A donor with 41 nuclei, in a field

An electron spin 1/2 has H = 300 Sᶻ + Σ A S·I (model values, MHz) with 1 × ²⁰⁹Bi (I = 9/2, A = 24), 4 × ²⁹Si (I = 1/2, A = 20), 12 × ²⁹Si (I = 1/2, A = 12) and 24 × ²⁹Si (I = 1/2, A = 8). Bound the lowest energy E at M = Sᶻ + Σ Iᶻ = −17, 0 and 7.

Bounds are rounded outwards (lower ones down, upper ones up), and the pieces' minima and the coefficients in Hψ/ψ are rounded down. Gains and percentages come from the printed bounds.

A star of bonds has no sign problem, so by Perron–Frobenius each group's total spin K is maximal in the lowest state, K = (9/2, 2, 6, 12). Give each a piece A S·K + βSᶻ − μm, with m = Sᶻ + Kᶻ. These sum to H − μM if Σβ = 300 + 3μ, and then E ≥ μM + the sum of their minima. Their lower Breit–Rabi levels are −A/4 − μm − ½√(A²(K+½)² + 2Aβm + β²), or AK/2 ± β/2 − μm in the stretched states m = ±(K+½). With μ = 0, β = (123, 91, 60, 26) gives E ≥ −121.266 − 68.721 − 69.341 − 64.170 = −323.498 at every M.

Barta's bound is E ≥ min Hψ/ψ for any ψ > 0, with the off-diagonal elements made negative. View a group as 2K qubits with n up, and take ψ = Π zⁿ. To the diagonal energy, flip-flops add −Σ|A|z(2K − n)/2 with the electron up, and −Σ|A|n/(2z) with it down.

M = −17. The basis state Sᶻ = −1/2, Kᶻ = (7/2, −2, −6, −12) gives E ≤ −(300 + 24×7/2 − 20×2 − 12×6 − 8×12)/2 = −88. With μ = −7 the minima are:
  A = 24, β = 69, at m = −2: −6 − 14 − ½√(120² − 6624 + 69²) ≥ −75.985
  A = 20, β = 33, at m = −1/2: −5 − 3.5 − ½√(50² − 660 + 33²) ≥ −35.561
  A = 12, β = 74, at m = −9/2: −3 − 31.5 − ½√(78² − 7992 + 74²) ≥ −64.367
  A = 8, β = 103, at m = −21/2: −2 − 73.5 − ½√(100² − 17304 + 103²) ≥ −104.245
So E ≥ −75.985 − 35.561 − 64.367 − 104.245 + 119 = −161.158. With z = (1.12, 0.789, 0.36, 0.214), Hψ/ψ is at least:
  electron up, Σn = 7: −206.984 + 25.44n₁ + 17.89n₂ + 8.16n₃ + 4.856n₄, least at (0, 0, 0, 7): −172.992
  electron down, Σn = 8: 8 − 22.715n₁ − 22.675n₂ − 22.667n₃ − 22.692n₄, least at (8, 0, 0, 0): −173.72
So E ≥ −173.72 by Barta. Diagonalizing 255 states certifies [−140.763, −140.762], with ⟨Kᶻ⟩ ≈ (−1.04, −0.75, −4.39, −10.60).

M = 0. The basis state Sᶻ = −1/2, Kᶻ = (9/2, 2, 6, −12) gives E ≤ −(300 + 24×9/2 + 20×2 + 12×6 − 8×12)/2 = −212. With μ = −4 the minima are:
  A = 24, β = 51, at m = 3: −6 + 12 − ½√(120² + 7344 + 51²) ≥ −72.015
  A = 20, β = 26, at m = 3/2: −5 + 6 − ½√(50² + 1560 + 26²) ≥ −33.410
  A = 12, β = 76, at m = 1/2: −3 + 2 − ½√(78² + 912 + 76²) ≥ −57.507
  A = 8, β = 135, at m = −9/2: −2 − 18 − ½√(100² − 9720 + 135²) ≥ −88.017
So E ≥ −72.015 − 33.410 − 57.507 − 88.017 = −250.949. With z = (1.9, 1.9, 1.9, 1), Hψ/ψ is at least:
  electron up, Σn = 24: −522 + 34.8n₁ + 29n₂ + 17.4n₃ + 8n₄, least at (0, 0, 0, 24): −330
  electron down, Σn = 25: 8 − 18.316n₁ − 15.264n₂ − 9.158n₃ − 8n₄, least at (9, 4, 12, 0): −327.796
So E ≥ −330 by Barta. Diagonalizing 1298 states certifies [−234.688, −234.687], with ⟨Kᶻ⟩ ≈ (2.71, 1.08, 1.07, −4.47).

M = 7. The basis state Sᶻ = −1/2, Kᶻ = (9/2, 2, 6, −5) gives E ≤ −(300 + 24×9/2 + 20×2 + 12×6 − 8×5)/2 = −240. With μ = −3.5 the minima are:
  A = 24, β = 45, at m = 3: −6 + 10.5 − ½√(120² + 6480 + 45²) ≥ −71.172
  A = 20, β = 25.5, at m = 3/2: −5 + 5.25 − ½√(50² + 1530 + 25.5²) ≥ −33.957
  A = 12, β = 70, at m = 5/2: −3 + 8.75 − ½√(78² + 4200 + 70²) ≥ −55.862
  A = 8, β = 149, at m = −3/2: −2 − 5.25 − ½√(100² − 3576 + 149²) ≥ −91.845
So E ≥ −71.172 − 33.957 − 55.862 − 91.845 − 24.5 = −277.336. With z = (2.3, 2.3, 3.9, 6.4), Hψ/ψ is at least:
  electron up, Σn = 31: −1243.6 + 39.6n₁ + 33n₂ + 29.4n₃ + 29.6n₄, least at (0, 0, 12, 19): −328.4
  electron down, Σn = 32: 8 − 17.218n₁ − 14.348n₂ − 7.539n₃ − 4.625n₄, least at (9, 4, 12, 7): −327.197
So E ≥ −328.4 by Barta. Diagonalizing 1110 states certifies [−260.870, −260.869], with ⟨Kᶻ⟩ ≈ (3.40, 1.44, 2.97, −0.39).

Each bound's distance from the upper end of E's enclosure, relative to that end's gain below the basis state. The last two bounds optimize a log ψ that is quadratic in the n's:
M | gain | pieces | Barta | quadratic, lower | quadratic, upper
−17 | 52.762 | 39% | 62% | −141.02 (0.49%) | −140.762 (<0.01%)
0 | 22.687 | 72% | 420% | −238.31 (16%) | −234.666 (0.093%)
7 | 20.869 | 79% | 324% | −265.73 (23%) | −260.839 (0.14%)